Extinction rate of a population with threshold infection and pair annihilation

Each site of an infinite chain is empty (0) or holds a particle (1). Strings of adjacent sites change as follows:
1 → 0 at rate 1
100 → 110, 001 → 011 and 101 → 111 at rate 2 each
11 → 00 at rate 2
Bound the gap α above the empty state: the supremum of the rates at which the mean particle number decays exponentially from every finite start.

Bounds are rounded outwards (lower ones down, upper ones up). The percentage width comes from the printed bounds.

Let [w] count the occurrences of a pattern w, with * for any site, and let a prime denote the expected rate of change. Empty sites can be eliminated, as in [10] = [1] − [11]. Then
[1]′ = 3[1] − 8[11] − 2[1*1] + 2[111]
[11]′ = 4[1] − 8[11] − 4[111]
[1*1]′ = 4[11] − 2[1*1] − 8[111] + 4[1**1] − 6[1*11] − 6[11*1] + 4[1111]
[111]′ = 4[11] + 2[1*1] − 13[111] − 4[1111]

Lower bounds. These equations need not close. It is enough to find a combination F, at least a multiple of the particle number, with F′ ≤ −γF in every finite configuration; then α ≥ γ.
- F = [1] has F′ = 3[1] − 8[11] − 2[1*1] + 2[111]. On the configurations 1, 11, 101, 111, 1001, 1011, 1101, 1111, −F′/F is −3.00, 1.00, −2.00, 2.33, −3.00, 0.33, 0.33, 3.00. In general −F′ + 3F = 8[11] + 2[101] ≥ 0, which does not show decay.
- F = 50[1] − 32[11] = 18[1] + 32[01] has F′ = 22[1] − 144[11] − 100[1*1] + 228[111]. On the configurations 1, 11, 101, 111, 1001, 1011, 1101, 1111, −F′/F is −0.44, 1.47, 0.56, 1.09, −0.44, 1.51, 1.51, 0.85. In general −F′ + 0.44F = 1.92[11] + 128[011] + 100[101] ≥ 0, which does not show decay.
- F = 30[1] − 27[11] − 5[1*1] + 15[111] = 13[1] + 2[01] + 5[001] + 10[010] has F′ = −18[1] + 16[11] − 20[1*1] + 13[111] − 20[1**1] + 30[1*11] + 30[11*1] − 80[1111]. On the configurations 1, 11, 101, 111, 1001, 1011, 1101, 1111, −F′/F is 0.60, 0.61, 1.02, 0.63, 0.93, 0.83, 0.83, 1.32. In general −F′ − 0.6F = 0.2[11] + 3[101] + [111] + 10[0101] + 20[1001] + 10[1010] + 40[1111] ≥ 0, so α ≥ 0.6.

Upper bounds. Ending the process once its particles span more than 3 sites only speeds the decay. The shapes 1, 11, 101, 111 then have the generator G = [[−5,4,0,0], [2,−8,0,4], [2,0,−8,2], [4,2,1,−11]]. The vector f = (30, 23, 16, 20) has −Gf = (58, 44, 28, 38) ≤ 1.94f, so α ≤ 1.94. Widths 2, 4, 6, 9, 12 with f optimized give 3.30, 1.45, 1.05, 0.870, 0.825 (the last in 4 s).

An F with F′ ≥ −γF likewise gives α ≤ γ. Linear programs over the patterns up to each length, verified in integers, give:
length | α ≥ | α ≤ | seconds
1 | fails (≈ −3.0) | 5.00 | 0.2
2 | fails (≈ −0.42) | 2.58 | 0.2
3 | 0.617 | 1.60 | 0.2
4 | 0.749 | 1.16 | 0.2
5 | 0.793 | 1.000 | 0.3
6 | 0.801 | 0.920 | 0.7
8 | 0.805 | 0.850 | 11

So 0.805 ≤ α ≤ 0.825, a width of 2.4% of the upper bound. Of the lengths tried, 3 is the first to prove exponential extinction.